Which occupied and virtual blocks of T1 and T2 matter: 6 electrons in 6 orbitals of the molecule O=C=CS

The molecule C₂H₂OS (SMILES O=C=CS, with its heavy atoms numbered from the left). Bond lengths in Å: O–C2 1.16; C2–C3 1.30. We keep 6 electrons in 6 localized RHF/6-31G orbitals, and freeze the other 32. Filled in the mean field: 1 = σ(C2–C3), 2 = π(O–C2), 3 = π(C2–C3). Empty: 4 = π*(O–C2), 5 = π*(O–C2–C3), 6 = σ*(C2–C3).

H = Σ h_pq E_pq + ½ Σ (pq|rs)(E_pq E_rs − δ_qr E_ps), where E_pq = a_p†a_q + b_p†b_q, and a and b annihilate up and down electrons. Our bounds are for this finite model, defined by these rounded integrals, with h_pq = h_qp, (pq|rs) = (qp|rs) = (rs|pq) and all others zero. Repulsion integrals under 3 were replaced by their mean field. All energies are in millihartree.
h11 = −3463, h22 = −2497, h33 = −2501, h44 = −2356, h55 = −2310, h66 = −2015, h12 = 3, h14 = −4, h15 = −14, h16 = −104, h23 = −2, h24 = 227, h35 = 170, h36 = −17, h45 = 2, h46 = 10, h56 = 6
(11|11) = 760, (11|22) = 354, (11|33) = 523, (11|44) = 488, (11|55) = 512, (11|66) = 696, (22|22) = 607, (22|33) = 294, (22|44) = 526, (22|55) = 405, (22|66) = 342, (33|33) = 477, (33|44) = 374, (33|55) = 447, (33|66) = 521, (44|44) = 567, (44|55) = 465, (44|66) = 468, (55|55) = 497, (55|66) = 514, (66|66) = 699
(12|12) = 13, (13|13) = 68, (14|14) = 40, (15|15) = 30, (16|16) = 142, (23|23) = 3, (24|24) = 153, (25|25) = 9, (26|26) = 8, (34|34) = 9, (35|35) = 121, (36|36) = 31, (45|45) = 18, (46|46) = 31, (56|56) = 40
(11|14) = 4, (11|15) = 3, (11|16) = 23, (11|24) = −113, (11|35) = −23, (11|36) = 5, (11|46) = 3, (11|56) = 4, (22|15) = 3, (22|16) = 64, (22|24) = 108, (22|35) = −88, (22|36) = 3, (33|16) = −23, (33|24) = −68, (33|35) = 32, (33|36) = 4, (33|46) = 3, (44|13) = 3, (44|15) = 3, (44|16) = 93, (44|24) = −14, (44|35) = −95, (44|36) = 5, (55|16) = 37, (55|24) = −42, (55|35) = −42, (55|36) = 4, (66|13) = 3, (66|16) = −10, (66|24) = −103, (66|35) = 10, (66|36) = 3
(12|14) = −22, (12|26) = 9, (12|46) = −19, (13|15) = −16, (13|16) = 4, (13|35) = −6, (13|36) = −8, (13|56) = −47, (14|26) = −17, (14|46) = 33, (15|16) = 3, (15|35) = −3, (15|36) = −25, (15|56) = 15, (16|24) = −31, (16|35) = −100, (16|36) = 4, (23|25) = −4, (23|34) = −5, (23|45) = 6, (24|35) = 13, (25|34) = 6, (25|45) = −5, (26|46) = −15, (34|45) = −10, (35|36) = −3

We want the energy E of the lowest singlet to within 0.5, using only some blocks of the three-index conditions. A block takes each factor from one class of the mean field's orbitals: occupied (o), {1,2,3}; virtual (v), {4,5,6}. The variational 2-RDM (two-electron reduced density matrix) lower bound, or bootstrap, is a semidefinite program. Its unknowns are the one- and two-body moments (expectation values), and it minimizes ⟨H⟩ under conditions that the true state meets. The moments that it finds, the minimizer, need not be those of any state. They can be taken real, and averaged over spin rotations. We start with the sum rules ⟨N⟩ = 6, ⟨E_pq N⟩ = 6⟨E_pq⟩ and ⟨S²⟩ = 0, and with ⟨O†O⟩ ≥ 0 for every O that removes two electrons (the P condition), adds two (Q) or moves one (G). At each step we try further conditions, shortlist them, and from that list keep the cheapest that meets the target, or else the cheapest that gains at least two thirds as much as the best. A new block can be a matrix of its own, or share one with other blocks, which adds the entries between them. If it joins the last matrix that we kept, we count only the rise in cost.

For orbital 1, say, α1 = a1†a1, β1 = b1†b1, α1′ = 1 − α1, n1 = E11, m1 = 2 − n1, S1 is its spin, and z1 and d1 project on zero and double occupation. A configuration lists the number of electrons in each orbital. The upper bound comes from a trial state, here the lowest singlet eigenvector, at −10625.60. Its main configurations, with their weights rounded down, are 222000 94.7%, 202200 2.1%, 220020 1.6%, 121011 0.62%, 022002 0.19%, 212100 0.18%. Numbers are computed in floating point unless they are called proved. Proved bounds are rounded outwards. Unproved energies and gains can be off by 1 in their last digit, as we round them so that they add up. Working uses the printed numbers, an expectation value given without working uses the unrounded moments, and a 0 may be a small number rounded.

Step 1. P, Q and G give −10630.90, which leaves a gap of 5.30. We show a few of the moments, rounded, in units of 10⁻⁴. We mostly pick ones that differ a lot from the trial state's, or that a test below depends on.
moment | meaning | trial state | minimizer
m1n6 | holes in σ(C2–C3) times electrons in σ*(C2–C3) | 161 | 213
m2m3 | holes in π(O–C2) times holes in π(C2–C3) | 31 | 613
m2n5 | holes in π(O–C2) times electrons in π*(O–C2–C3) | 32 | 650
m3n6 | holes in π(C2–C3) times electrons in σ*(C2–C3) | 80 | 150
n5n6 | electrons in π*(O–C2–C3) times electrons in σ*(C2–C3) | 71 | 133
S3·S6 | spin correlation of π(C2–C3) and σ*(C2–C3) | 16 | 30
E61E53 | electrons from σ(C2–C3) to σ*(C2–C3) and from π(C2–C3) to π*(O–C2–C3) | 1449 | 1610
Against the trial state, the minimizer changes the terms of H that move no electrons by +6.2. Among the others, it saves most on moving two electrons from σ(C2–C3) and π(C2–C3) to π*(O–C2–C3) and σ*(C2–C3) (−3.7), then a pair from π(O–C2) to π*(O–C2) (−1.8), then a pair from π(C2–C3) to π*(O–C2–C3) (−1.6).
With K = n4 + n5 + n6 electrons excited, ⟨K(K − 1)⟩/⟨K⟩ would be 1 for double excitations alone. It is 1.04 in the trial state and 2.26 in the minimizer, whose excitations come in larger bunches.

To find the numbered tests, we scan thousands of simple three-index inequalities at the minimizer, and pick a few that it breaks, favouring short ones with a large estimated gain.

Erdahl's T2 condition is ⟨O†O + OO†⟩ ≥ 0 for any sum O of products of a creator followed by two annihilators. The three-body terms cancel.
(1) This tests the spins and occupations of σ(C2–C3), π*(O–C2–C3) and σ*(C2–C3) with the T2 operators u = a5†a1a6 and v = b5†b1a6, writing (u,v) for ⟨u†v + vu†⟩.
(u,u) = ⟨α1α5′α6 + α1′α5α6′⟩ = ⟨½ n6 + ¼ m1n5 − ¼ m1n6 − ¼ n5n6 − ⅓ S1·S5 + ⅓ S1·S6 − ⅓ S5·S6⟩ = ½(146) + ¼(100) − ¼(213) − ¼(133) − ⅓(23) + ⅓(−43) − ⅓(−47) ≈ 5.2
(v,v) = ⟨β1β5′α6 + β1′β5α6′⟩ = ⟨½ n6 + ¼ m1n5 − ¼ m1n6 − ¼ n5n6 − ⅓ S1·S5 − ⅓ S1·S6 + ⅓ S5·S6⟩ = ½(146) + ¼(100) − ¼(213) − ¼(133) − ⅓(23) − ⅓(−43) + ⅓(−47) = 2.5
(u,v) = ⟨a1†b5†b1a5⟩ = ⟨−⅔ S1·S5⟩ = −⅔(23) ≈ −15.3
For O = u + v, (O,O) = 5.2 + 2.5 + 2(−15.3) = −22.9, which is impossible. The trial state gives 14.1.

T1 is like T2, but for products of three annihilators.
(2) This tests the spins and occupations of σ(C2–C3), π(C2–C3) and σ*(C2–C3) with the T1 operators u = a1a3b6 and v = a1b3a6.
(u,u) = ⟨α1α3β6 + α1′α3′β6′⟩ = ⟨½ n6 + ¼ m1m3 − ¼ m1n6 − ¼ m3n6 + ⅓ S1·S3 − ⅓ S1·S6 − ⅓ S3·S6⟩ = ½(146) + ¼(108) − ¼(213) − ¼(150) + ⅓(−39) − ⅓(−43) − ⅓(30) ≈ 0.6
(v,v) = ⟨α1β3α6 + α1′β3′α6′⟩ = ⟨½ n6 + ¼ m1m3 − ¼ m1n6 − ¼ m3n6 − ⅓ S1·S3 + ⅓ S1·S6 − ⅓ S3·S6⟩ = ½(146) + ¼(108) − ¼(213) − ¼(150) − ⅓(−39) + ⅓(−43) − ⅓(30) ≈ −2.1, which is already impossible
(u,v) = ⟨−a3†b6†b3a6⟩ = ⟨⅔ S3·S6⟩ = ⅔(30) = 20
For O = u − v, (O,O) = 0.6 + (−2.1) − 2(20) = −41.5, which is impossible. The trial state gives 6.2.

A condition's cost is its number of Lagrange multipliers: one for an equation or inequality, and r(r + 1)/2 for each spin block with r rows, which makes 2034 for P, Q and G. Its least eigenvalue is that of its matrix at the current minimizer, in the moments' units, with a row for each distinct product of operators. Its gain is the rise in the bound when we add it and solve again.
condition | cost | least eigenvalue | gain
T1 on ooo | 37 | 9605 | 0.00
T1 on oov | 423 | −24 | 2.44
T1 on ovv | 423 | −31 | 1.45
T1 on vvv | 37 | 9605 | 0.00
T2 on o†oo | 423 | 5.1 | 0.00
T2 on o†ov | 1863 | −21 | 1.66
T2 on o†vv | 423 | 9588 | 0.00
T2 on v†oo | 423 | 9591 | 0.00
T2 on v†ov | 1863 | −26 | 1.36
T2 on v†vv | 423 | 4.1 | 0.00
We keep T1 on oov, and the gap falls to 2.86.

Step 2.
moment | meaning | trial state | minimizer
m2n5 | holes in π(O–C2) times electrons in π*(O–C2–C3) | 32 | 789
m3n4 | holes in π(C2–C3) times electrons in π*(O–C2) | 32 | 800
n4n5 | electrons in π*(O–C2) times electrons in π*(O–C2–C3) | 31 | 799
E42² | a pair from π(O–C2) to π*(O–C2) | −2965 | −3027
E53² | a pair from π(C2–C3) to π*(O–C2–C3) | −2564 | −2720
⟨K(K − 1)⟩/⟨K⟩ is 2.52, against 1.04 in the trial state.

(3) This tests the amplitude for moving a pair from π(O–C2) to π*(O–C2) with the T1 operators u = a2b2a5 and v = a4b4a5.
(u,u) = ⟨α2β2α5 + α2′β2′α5′⟩ = ⟨½ n5 + z2 − ½ m2n5⟩ = ½(485) + 238 − ½(789) = 86
(v,v) = ⟨α4β4α5 + α4′β4′α5′⟩ = ⟨1 − n4 − ½ n5 + d4 + ½ n4n5⟩ = 10000 − 531 − ½(485) + 253 + ½(799) = 9879
(u,v) = ⟨a4†b4†b2a2⟩ = ⟨½ E42²⟩ = ½(−3027) = −1513.5
For O = 6u + v, (O,O) = 36(86) + 9879 + 12(−1513.5) = −5187, which is impossible. The trial state gives 6988.

From here on we list a block on its own only if its least eigenvalue is negative, and among the six lowest for single blocks. We try only a few shared matrices: up to five that add a block to the last matrix that we kept and, from step 3, up to two that pair new blocks of the other type, T1 or T2. Where there are more to choose from, we compare their least eigenvalues, and favour low ones. We solve with 12 conditions, and list 6.
condition | cost | least eigenvalue | gain
T1 on ovv | 423 | −8.2 | 0.28
T2 on o†ov | 1863 | −4.4 | 0.13
T2 on v†ov | 1863 | −7.4 | 0.21
T1 on oov and ooo in one matrix | 262 | −3.8 | 0.16
T1 on oov and ovv in one matrix | 1233 | −35 | 1.27
T1 on oov and vvv in one matrix | 262 | −148 | 0.79
The last addition has cut the gain of T2 on o†ov from 1.66 to 0.13. We keep T1 on oov and ovv in one matrix, and the gap falls to 1.59.

Step 3.
moment | meaning | trial state | minimizer
m2n5 | holes in π(O–C2) times electrons in π*(O–C2–C3) | 32 | 618
m3n4 | holes in π(C2–C3) times electrons in π*(O–C2) | 32 | 630
n4n5 | electrons in π*(O–C2) times electrons in π*(O–C2–C3) | 31 | 625
E53² | a pair from π(C2–C3) to π*(O–C2–C3) | −2564 | −2694
E51E63 | electrons from σ(C2–C3) to π*(O–C2–C3) and from π(C2–C3) to σ*(C2–C3) | −143 | −91
⟨K(K − 1)⟩/⟨K⟩ is 2.18, against 1.04 in the trial state.

We solve with 12 conditions, and list 6.
condition | cost | least eigenvalue | gain
T2 on o†ov | 1863 | −1.6 | 0.07
T2 on v†ov | 1863 | −0.63 | 0.02
T1 on oov, ovv and ooo in one matrix | 487 | −87 | 0.41
T1 on oov, ovv and vvv in one matrix | 487 | −83 | 0.41
T2 on o†vv and v†ov in one matrix | 3987 | −139 | 0.34
T2 on o†ov and v†oo in one matrix | 3987 | −116 | 0.33
We keep T1 on oov, ovv and ooo in one matrix, and the gap falls to 1.18.

Step 4. The unit is now 10⁻⁵.
moment | meaning | trial state | minimizer
d5 | π*(O–C2–C3) doubly occupied | 1717 | 1854
m3n4 | holes in π(C2–C3) times electrons in π*(O–C2) | 319 | 3084
n4n5 | electrons in π*(O–C2) times electrons in π*(O–C2–C3) | 308 | 3052
S1·S5 | spin correlation of σ(C2–C3) and π*(O–C2–C3) | 156 | 191
E53² | a pair from π(C2–C3) to π*(O–C2–C3) | −25640 | −26653
Against the trial state, the minimizer changes the terms of H that move no electrons by +1.60. Among the others, it saves most on moving a pair from π(C2–C3) to π*(O–C2–C3) (−1.23), then two electrons from σ(C2–C3) and π(C2–C3) to π*(O–C2–C3) and σ*(C2–C3) (−0.97), then two electrons from σ(C2–C3) and π(O–C2) to π*(O–C2) and σ*(C2–C3) (−0.61).
⟨K(K − 1)⟩/⟨K⟩ is 1.58, against 1.04 in the trial state.

(4) This tests the amplitude for moving two electrons from σ(C2–C3) and π*(O–C2) to π(O–C2) and σ*(C2–C3) with the T2 operators u = b1†a1a6, v = b5†a5a6 and w = b2†a1a4.
(u,u) = ⟨α1β1′α6 + α1′β1α6′⟩ = ⟨½ m1 − z1 + ⅔ S1·S6⟩ = ½(1345) − 290 + ⅔(−413) ≈ 107
(v,v) = ⟨α5β5′α6 + α5′β5α6′⟩ = ⟨½ n5 − d5 + ⅔ S5·S6⟩ = ½(4541) − 1854 + ⅔(−314) ≈ 207
(w,w) = ⟨α1β2′α4 + α1′β2α4′⟩ = ⟨½ m1 − ¼ m1m2 − ¼ m1n4 + ¼ m2n4 + ⅓ S1·S2 + ⅓ S1·S4 + ⅓ S2·S4⟩ = ½(1345) − ¼(296) − ¼(513) + ¼(9396) + ⅓(−72) + ⅓(9) + ⅓(−148) ≈ 2749
(u,v) = ⟨−a1†b5†b1a5⟩ = ⟨⅔ S1·S5⟩ = ⅔(191) ≈ 127
(u,w) = ⟨−a6†b2†b1a4⟩ = ⟨−⅓ E21E64 − ⅙ E61E24⟩ = −⅓(1386) − ⅙(−800) ≈ −329
(v,w) = 0
For O = 9u − 5v + w, (O,O) = 81(107) + 25(207) + 2749 − 90(127) + 18(−329) − 10(0) = −761, which is impossible. The trial state gives 3105.

We solve with 10 conditions, and list 5.
condition | cost | least eigenvalue | gain
T2 on o†ov | 1863 | −9.1 | 0.02
T2 on v†ov | 1863 | −8.9 | 0.03
T1 on oov, ovv, ooo and vvv in one matrix | 552 | −26 | 0.17
T2 on o†vv and v†ov in one matrix | 3987 | −244 | 0.11
T2 on o†ov and v†oo in one matrix | 3987 | −83 | 0.07
We keep T1 on oov, ovv, ooo and vvv in one matrix, and the gap falls to 1.01.

Step 5. The unit is now 10⁻⁴.
moment | meaning | trial state | minimizer
m2n5 | holes in π(O–C2) times electrons in π*(O–C2–C3) | 32 | 296
m3n4 | holes in π(C2–C3) times electrons in π*(O–C2) | 32 | 298
n4n5 | electrons in π*(O–C2) times electrons in π*(O–C2–C3) | 31 | 297
E53² | a pair from π(C2–C3) to π*(O–C2–C3) | −2564 | −2649
E61E53 | electrons from σ(C2–C3) to σ*(C2–C3) and from π(C2–C3) to π*(O–C2–C3) | 1449 | 1484
⟨K(K − 1)⟩/⟨K⟩ is 1.55, against 1.04 in the trial state.

We solve with 8 conditions, and list 4.
condition | cost | least eigenvalue | gain
T2 on o†ov | 1863 | −0.91 | 0.03
T2 on v†ov | 1863 | −0.09 | 0.00
T2 on o†vv and v†ov in one matrix | 3987 | −23 | 0.07
T2 on o†ov and v†oo in one matrix | 3987 | −6.5 | 0.06
We keep T2 on o†vv and v†ov in one matrix, and the gap falls to 0.94.

Step 6. The unit is now 10⁻⁵.
moment | meaning | trial state | minimizer
z1 | σ(C2–C3) empty | 266 | 280
m2n5 | holes in π(O–C2) times electrons in π*(O–C2–C3) | 315 | 1904
n4n5 | electrons in π*(O–C2) times electrons in π*(O–C2–C3) | 308 | 1907
S1·S6 | spin correlation of σ(C2–C3) and σ*(C2–C3) | −391 | −411
E61E53 | electrons from σ(C2–C3) to σ*(C2–C3) and from π(C2–C3) to π*(O–C2–C3) | 14489 | 14873
⟨K(K − 1)⟩/⟨K⟩ is 1.34, against 1.04 in the trial state.

(5) This tests the amplitude for moving two electrons from σ(C2–C3) and π*(O–C2) to π(O–C2) and σ*(C2–C3) with the T2 operators u = b1†a1a6, v = b3†a3a6 and w = b2†a1a4.
(u,u) = ⟨α1β1′α6 + α1′β1α6′⟩ = ⟨½ m1 − z1 + ⅔ S1·S6⟩ = 103
(v,v) = ⟨α3β3′α6 + α3′β3α6′⟩ = ⟨½ m3 − z3 + ⅔ S3·S6⟩ = 559
(w,w) = ⟨α1β2′α4 + α1′β2α4′⟩ = ⟨½ m1 − ¼ m1m2 − ¼ m1n4 + ¼ m2n4 + ⅓ S1·S2 + ⅓ S1·S4 + ⅓ S2·S4⟩ = 2803
(u,v) = ⟨−a1†b3†b1a3⟩ = ⟨⅔ S1·S3⟩ = −198
(u,w) = ⟨−a6†b2†b1a4⟩ = ⟨−⅓ E21E64 − ⅙ E61E24⟩ = −328
(v,w) = 0
For O = 17u + 6v + 2w, (O,O) = 289(103) + 36(559) + 4(2803) + 204(−198) + 68(−328) + 24(0) = −1593, which is impossible. The trial state gives 5802.

We solve with 8 conditions, and list 5.
condition | cost | least eigenvalue | gain
T2 on o†ov | 1863 | −8.9 | 0.02
T2 on o†vv, v†ov and o†oo in one matrix | 2934 | −88 | 0.20
T2 on o†vv, v†ov and o†ov in one matrix | 7209 | −96 | 0.26
T2 on o†vv, v†ov and v†oo in one matrix | 2934 | −32 | 0.08
T2 on o†vv, v†ov and v†vv in one matrix | 2934 | −14 | 0.01
We keep T2 on o†vv, v†ov and o†oo in one matrix, and the gap falls to 0.74.

Step 7. The unit is now 10⁻⁴.
moment | meaning | trial state | minimizer
m2n5 | holes in π(O–C2) times electrons in π*(O–C2–C3) | 32 | 144
m3n4 | holes in π(C2–C3) times electrons in π*(O–C2) | 32 | 139
n4n5 | electrons in π*(O–C2) times electrons in π*(O–C2–C3) | 31 | 143
E53² | a pair from π(C2–C3) to π*(O–C2–C3) | −2564 | −2610
E61E53 | electrons from σ(C2–C3) to σ*(C2–C3) and from π(C2–C3) to π*(O–C2–C3) | 1449 | 1486
Against the trial state, the minimizer changes the terms of H that move no electrons by +1.48. Among the others, it saves most on moving two electrons from σ(C2–C3) and π(C2–C3) to π*(O–C2–C3) and σ*(C2–C3) (−0.70), then a pair from π(C2–C3) to π*(O–C2–C3) (−0.56), then two electrons from σ(C2–C3) and π(O–C2) to π*(O–C2) and σ*(C2–C3) (−0.33).
⟨K(K − 1)⟩/⟨K⟩ is 1.25, against 1.04 in the trial state.

We solve with 6 conditions, and list 3.
condition | cost | least eigenvalue | gain
T2 on o†vv, v†ov, o†oo and o†ov in one matrix | 8910 | −10 | 0.39
T2 on o†vv, v†ov, o†oo and v†oo in one matrix | 3744 | −6.6 | 0.12
T2 on o†vv, v†ov, o†oo and v†vv in one matrix | 3744 | −6.1 | 0.17
We keep T2 on o†vv, v†ov, o†oo and o†ov in one matrix, and the gap falls to 0.35.

T2′ extends T2 by letting each of its two squares add its own single annihilators, on any of the same orbitals, to O.
These seven additions cost 18526, and meet the target. Leaving out each matrix in turn would lose 0.10 and 0.66. So T1 on oov, ovv, ooo and vvv in one matrix, the costliest that the target can spare, could now be dropped, which would save 2695 and leave a gap of 0.45. For comparison, P, Q and G would leave 1.01 with all of T1 at a cost of 2695, or 0.09 with all of T2′ at a cost of 30201.

For the conditions that we kept, the Lagrange multipliers write H as a constant plus terms with nonnegative expectation values (a sum-of-squares certificate, too long to print). Rounding them and the trial state, checking in exact arithmetic and rounding the result outwards proves −10625.95 ≤ E ≤ −10625.59.
Evaluating the certificate in the trial state shows where the remaining gap is, rounded so as to add up: 0.01 in P, 0.01 in Q, 0.11 in G, 0.08 in T1 on oov, ovv, ooo and vvv in one matrix and 0.14 in T2 on o†vv, v†ov, o†oo and o†ov in one matrix.